# Bounds from the two-particle reduced Hamiltonian: two empty orbitals and two lone pairs of NaBe⁻ at 5.70 Å

NaBe⁻, with its nuclei 5.70 Å apart along z. We keep 4 electrons in 4 localized RHF/cc-pVTZ orbitals, and freeze the other 12. Filled in the mean field: 1 = s(Be), 2 = s(Na). Empty: 3 = p(Be), 4 = p(Na).

H = Σ h_pq E_pq + ½ Σ (pq|rs) (E_pq E_rs − δ_qr E_ps), where E_pq = a†_p↑ a_q↑ + a†_p↓ a_q↓. It is defined by these rounded integrals, in units of 10 millihartree, with h_pq = h_qp and (pq|rs) = (qp|rs) = (rs|pq). Any others are zero.
h11 = −74, h22 = −36, h33 = −60, h44 = −30, h12 = −1, h13 = 2, h14 = 1, h23 = 4, h24 = −5, h34 = 1
(11|11) = 34, (11|22) = 9, (11|33) = 33, (11|44) = 10, (22|22) = 17, (22|33) = 10, (22|44) = 17, (33|33) = 36, (33|44) = 11, (44|44) = 17
(13|13) = 7, (23|23) = 1, (24|24) = 4
(11|14) = −2, (11|23) = −3, (11|24) = 2, (22|13) = −1, (22|23) = 1, (33|13) = −1, (33|14) = −2, (33|23) = −3, (33|24) = 3, (44|13) = −1, (44|23) = 1
(12|13) = −1, (13|24) = −1

Proved bounds are rounded outwards, and the gaps between them come from the printed numbers. Means, estimates and other approximate numbers below are rounded one at a time, so a list of them can miss its exact total in the last digit, and one that shows as zero may just be small. The bounds and gains that are used to compare choices come from unrounded coefficients, so a proof with rounded ones can differ from them. Choices that are combined are tuned again together, so their gains do not simply add.

The aim is to bound the lowest energy E of 4 electrons from below, with a proof that diagonalizes only a two-particle matrix.

## A trial state

H is small enough to diagonalize numerically, so we use the ground state and its energy to choose a short trial state, allowing up to nine configurations and 36 determinants in all. For an upper bound, mix these configurations, where |2↑0↓⟩ means a†_1↑ a†_1↓ a†_2↑ a†_4↓ acting on the vacuum, and so on:
φ1 = |2200⟩
φ2 = |0220⟩
φ3 = |2002⟩
φ4 = |0022⟩
φ5 = |2↑0↓⟩ − |2↓0↑⟩
The determinant |2200⟩ has the energy −2·74 − 2·36 + 34 + 17 + 4·9 = −133. By the Slater–Condon rules, the lower triangle of ⟨φi|H + 133|φj⟩ is
φ1: 0
φ2: 7, 32
φ3: 4, 0, 16
φ4: 0, 4, 7, 50
φ5: −2, 0, −2, 0, 24
Take ψ = 20 φ1 − 4 φ2 − 5 φ3 + φ4 + φ5. Then ⟨ψ|H + 133|ψ⟩ = −1096 and ⟨ψ|ψ⟩ = 444, so E ≤ −133 − 1096/444 ≤ −135.46.

## Putting every pair in the lowest pair state

Each of N particles belongs to N − 1 pairs, so H is the sum over all pairs of M/(N − 1), where M = h(1) + h(2) + (N − 1) v(1, 2) is Coleman's reduced Hamiltonian for two particles, and v is the repulsion. If M's lowest eigenvalue is m, then M − m is a sum of projectors on pair states, each of which contributes the square of an operator that removes a pair. There are N(N − 1)/2 pairs, so E ≥ N m/2.

Write s12 for the singlet pair state of orbitals 1 and 2, t12 for their triplets, and so on. The diagonal of M is 2 h_pp + (N − 1)(pp|pp) for s_pp, and h_pp + h_qq + (N − 1)((pp|qq) ± (pq|pq)) for s_pq and t_pq. All eigenvalues below include the off-diagonal elements too, and were bounded in exact arithmetic.

With N = 4 electrons, the diagonal is
s11 −46, s12 −83, s13 −14, s14 −74, s22 −21, s23 −63, s24 −3, s33 −12, s34 −57, s44 −9
t12 −83, t13 −56, t14 −74, t23 −69, t24 −27, t34 −57
Its lowest singlet and triplet eigenvalues are at least −84.56 and −83.52, so E ≥ −2·84.56 = −169.12.

The same can be done with the 4 holes. The completely filled state has the energy 40. Holes repel each other as electrons do, and their one-particle matrix is minus the Fock matrix of that state, h′_pq = −h_pq − Σ_r (2 (pq|rr) − (pr|rq)):
h′11 = −57, h′22 = −48, h′33 = −76, h′44 = −59, h′12 = 1, h′13 = 3, h′14 = 5, h′23 = 1, h′24 = −5, h′34 = −1

With N = 4 holes, the diagonal is
s11 −12, s12 −78, s13 −13, s14 −86, s22 −45, s23 −91, s24 −44, s33 −44, s34 −102, s44 −67
t12 −78, t13 −55, t14 −86, t23 −97, t24 −68, t34 −102
Its lowest singlet and triplet eigenvalues are at least −104.27 and −104.79, so E ≥ 40 − 2·104.79 = −169.58.

Electrons do better, so go on with electrons. The bound is still about 33.7 below the upper bound.

## Limits on how the pairs can be distributed

From now on let s12 and t12 also stand for the mean numbers of electron pairs in those states, and n1 for the mean number of electrons in orbital 1. Counting pairs gives 3 n1 = 2 s11 + Σ_q (s1q + t1q), over q ≠ 1. The bound lets all 6 pairs sit in one state, which fermions can't do. None of these quantities can be negative:
- 3 − Σ s, summed over all singlet states, which is half the excess of the total spin squared over its least value.
- 1 − n_p + s_pp, 2 − n_p − n_q + 2 s_pq and 6 − 3 n_p − 3 n_q + 2 t_pq, from squaring the operators that add a pair of electrons (the Q condition).
- n_p − 2 s_pp, n_p + s_pq − t_pq and 3 n_p − 3 s_pq − t_pq, from squaring the operators that flip a spin in p, or move a particle from p to q without or with a spin matrix (the G condition).
Subtracting any positive multiples of them from H only lowers it, and changes only the diagonal of M and a constant. Subtracting x s_pq or x t_pq lowers that element by 3x, and subtracting x n_p lowers each element by x for each of its particles in p.

Optimizing all 45 quantities together shows that they could raise the bound to about −152.83 (computed, not proved), and we look for a short proof that comes close to that. We add a few quantities at a time, and stop when the rest would close little of the gap to the upper bound.

## Round 1

The bound so far would be reached by about these numbers of pairs, after sharing out any under 0.1 among the rest:
s12 = 5.89, s34 = 0.11
They imply n ≈ (1.96, 1.96, 0.04, 0.04), against (1.92, 1.88, 0.08, 0.12) in ψ. By itself a quantity can help only if it is negative for these numbers, and it can be used most heavily if it is nearly zero in ψ. Each table has a selection of the quantities not yet subtracted. Of those that are clearly negative, it has up to seven that are most negative compared with their effect on M, and any with Σ s. Of those that are clearly positive, it has the one that is smallest in ψ. The last column is what each quantity would add alone, with the best multiples (computed, not proved).

| quantity | for these numbers | in ψ | gain |
| --- | --- | --- | --- |
| 3 − Σ s | −3.00 | 0.00 | 1.0 |
| 1 − n1 + s11 | −0.96 | 0.04 | 11.1 |
| n1 − 2 s11 | 1.96 | 0.00 | 0.0 |
| 1 − n2 + s22 | −0.96 | 0.06 | 6.3 |
| 6 − 3 n1 − 3 n2 + 2 t12 | −5.78 | 0.01 | 1.0 |
| 3 n1 − 3 s12 − t12 | −11.78 | 0.35 | 2.1 |
| 3 n2 − 3 s12 − t12 | −11.78 | 0.22 | 2.1 |
| 3 n3 − 3 s34 − t34 | −0.22 | 0.22 | 0.1 |

Optimizing these together, and leaving out those that add little, leads us to subtract
0.6(3 − Σ s) + 9.8(1 − n1 + s11) + 3.9(1 − n2 + s22)

This leaves the constant 15.5 to pay, and the diagonal of M becomes
s11 −54, s12 −67.5, s13 −2.4, s14 −62.4, s22 −23.1, s23 −57.3, s24 2.7, s33 −10.2, s34 −55.2, s44 −7.2
t12 −69.3, t13 −46.2, t14 −64.2, t23 −65.1, t24 −23.1, t34 −57
Its lowest singlet and triplet eigenvalues are at least −70.18 and −70.19, so E ≥ −2·70.19 − 15.5 = −155.88.

## Round 2

The bound so far would be reached by about these numbers of pairs, after sharing out any under 0.1 among the rest:
s11 = 1.22, s14 = 1.45, s23 = 0.3, t12 = 2.73, t14 = 0.12, t34 = 0.18
They imply n ≈ (2.25, 1.01, 0.16, 0.58).

| quantity | for these numbers | in ψ | gain |
| --- | --- | --- | --- |
| n3 − 2 s33 | 0.16 | 0.00 | 0.0 |
| 2 − n1 − n2 + 2 s12 | −1.26 | 0.00 | 0.3 |
| n1 + s12 − t12 | −0.48 | 0.12 | 0.1 |
| n2 + s12 − t12 | −1.72 | 0.07 | 0.5 |
| 2 − n1 − n3 + 2 s13 | −0.41 | 0.00 | 1.5 |
| 6 − 3 n1 − 3 n3 + 2 t13 | −1.22 | 0.00 | 2.7 |
| 6 − 3 n1 − 3 n4 + 2 t14 | −2.25 | 0.22 | 0.7 |
| 3 n4 − 3 s14 − t14 | −2.72 | 0.01 | 1.6 |

Optimizing these together with the ones subtracted earlier, and leaving out those that add little, leads us to subtract, in all,
0.3(3 − Σ s) + 10.8(1 − n1 + s11) + 8.3(1 − n2 + s22) + 3.3(6 − 3 n1 − 3 n3 + 2 t13) + 0.4(3 n4 − 3 s14 − t14)

This leaves the constant 39.8 to pay, and the diagonal of M becomes
s11 −36.1, s12 −53.1, s13 17.5, s14 −50, s22 −28.4, s23 −43.9, s24 5, s33 8.7, s34 −47.4, s44 −10.5
t12 −54, t13 −45.2, t14 −53.3, t23 −50.8, t24 −19.9, t34 −48.3
Its lowest singlet and triplet eigenvalues are at least −56.57 and −56.57, so E ≥ −2·56.57 − 39.8 = −152.94.

## Where the slack is

As we saw, all the quantities together give about −152.83. They only change the diagonal of M. The full D, Q and G conditions, whose squares also mix different orbitals, would give about −135.75 with the same limit on the spin (both computed, not proved).

The lower bound is at most 17.48 below the upper bound. Evaluating each nonnegative part in ψ shows where that slack lies.

| part | slack |
| --- | --- |
| 0.3(3 − Σ s) | 0.00 |
| 10.8(1 − n1 + s11) | 0.41 |
| 8.3(1 − n2 + s22) | 0.49 |
| 3.3(6 − 3 n1 − 3 n3 + 2 t13) | 0.00 |
| 0.4(3 n4 − 3 s14 − t14) | 0.01 |
| the pairs above the lowest eigenvalue of M | 16.57 |

## Result

So −152.94 ≤ E ≤ −135.46 is proved for this Hamiltonian. The window is 17.48 wide (about 175 millihartree). Diagonalizing in floating point gives E ≈ −135.61, which isn't part of the proof.